Effective mass along ∇z from the ground state's density, in a hexagonal lattice with space group P6̄m2

In the infinite continuum, H = −∇² + (∇²√ρ)/√ρ has ground state √ρ, where

ρ = 1 + 0.15 C₁ + 0.2 C₂
C₁ = [cos x + cos y + cos(x − y)] cos z
C₂ = [sin x − sin y − sin(x − y)] cos z

The coordinates are the phases of the reciprocal basis vectors, in which ∇² = ∂x² + ∂x∂y + ∂y² + 1.5∂z². For small k along ∇z the lowest band is φ|k|². Bound φ = m/m*, which is also a mean-field condensate's superfluid fraction at this density.

Bounds are rounded outwards (lower ones down, upper ones up). Percentages come from the printed numbers.

For periodic u, the state √ρ exp(iκ(z + u)) has energy κ²J, where J = ⟨ρ|∇(z + u)|²⟩ is a mean over the cell. The best u is exact to order κ², so φ = min J/1.5. Subdividing the cell proves 0.25 ≤ ρ ≤ 1.75, so φ ≥ 0.25. By Cauchy–Schwarz, any conserved current also gives a lower bound. A uniform one gives φ ≥ 1/⟨1/ρ⟩ ≥ 0.94, and straight streamlines (Leggett) the mean of each line's harmonic mean, φ ≥ 0.94. At fixed z, ρ averages to 1, so no u(z) improves on φ ≤ 1.

Any u has a residual r = ∇·ρ∇(z + u), and correcting it would lower J by exactly ⟨r (−∇·ρ∇)⁻¹ r⟩. Replacing ρ there by its extremes puts the minimum between J − R/0.25 and J − R/1.75, where R = ⟨r (−∇²)⁻¹ r⟩. These eight waves are needed, with −∇²f = tf:

wave | t | mean square
f₁ = [sin x − sin y − sin(x − y)] sin z | 2.5 | 3/4
f₂ = [cos x + cos y + cos(x − y)] sin z | 2.5 | 3/4
f₃ = sin 2z | 6 | 1/2
f₄ = [sin x − sin y − sin(x − y)] sin 2z | 7 | 3/4
f₅ = [cos x + cos y + cos(x − y)] sin 2z | 7 | 3/4
f₆ = [cos(2x − y) + cos(x − 2y) + cos(x + y)] sin 2z | 9 | 3/4
f₇ = [sin 2x − sin 2y − sin(2x − 2y)] sin 2z | 10 | 3/4
f₈ = [cos 2x + cos 2y + cos(2x − 2y)] sin 2z | 10 | 3/4

∇z·∇C₁ = −1.5 f₂ and ∇z·∇C₂ = −1.5 f₁. So u = 0 has r = −0.3 f₁ − 0.225 f₂ and R = 0.3²×(3/4)/2.5 + 0.225²×(3/4)/2.5 ≈ 0.04219, giving 0.887 ≤ φ ≤ 0.984, which gains nothing from below. Next vary u in f₁ and f₂.

−∇·(C₁∇f₁) = −(7/4) f₄ + (5/4) f₇
−∇·(C₂∇f₁) = (9/4) f₃ − (7/4) f₅ + (9/4) f₆ − (5/4) f₈
−∇·(C₁∇f₂) = (9/4) f₃ + (7/4) f₅ + (9/4) f₆ + (5/4) f₈
−∇·(C₂∇f₂) = −(7/4) f₄ + (5/4) f₇

With coefficients c₁ and c₂, J = 1.5 + 0.45 c₁ + 0.3375 c₂ + 1.875 c₁² + 1.875 c₂². Near its minimum, u = −0.12 f₁ − 0.09 f₂ has J ≈ 1.45781 and
r = 0.084375 f₃ − 0.063 f₄ − 0.018375 f₅ + 0.084375 f₆ + 0.045 f₇ − 0.013125 f₈.
Then R ≈ 0.00181 (its largest parts being 33% from f₆, 33% from f₃ and 23% from f₄), so 0.9670 ≤ φ ≤ 0.9712. The best u has the symmetry of ∇z·∇ρ, and all such waves up to a cutoff give:

symmetrized waves in u | J/1.5 ≤ | φ ≥ | φ ≤ | width/(1 − φ) | time
3 with t ≤ 2.5 | 0.9719 | 0.9670 | 0.9712 | 14% | 0.7 ms
7 with t ≤ 6 | 0.9715 | 0.9680 | 0.9710 | 10% | 0.7 ms
16 with t ≤ 10.5 | 0.97059 | 0.97012 | 0.97052 | 1.4% | 5 ms
38 with t ≤ 20.5 | 0.970454 | 0.970393 | 0.970445 | 0.18% | 0.9 ms
84 with t ≤ 37 | 0.9704357 | 0.9704270 | 0.9704345 | 0.025% | 1 ms
190 with t ≤ 63 | 0.97043279 | 0.97043247 | 0.97043275 | 0.00095% | 8 ms

So 1.03046810 ≤ m*/m ≤ 1.03046841. Second order in ρ − 1 gives 1 − 0.04219/1.5, which is provably too high, by about 4.9% of 1 − φ. Along ∇x, φ lies in [0.9903, 0.9904], so that direction is lighter.

Changing the modulation gives:

ρ | second order | certified φ
1 + 0.075 C₁ + 0.1 C₂ | 0.9930 | [0.9928, 0.9929]
1 + 0.2 C₂ | 0.9820 | [0.9814, 0.9815]
1 + 0.15 C₁ | 0.9899 | [0.9897, 0.9898]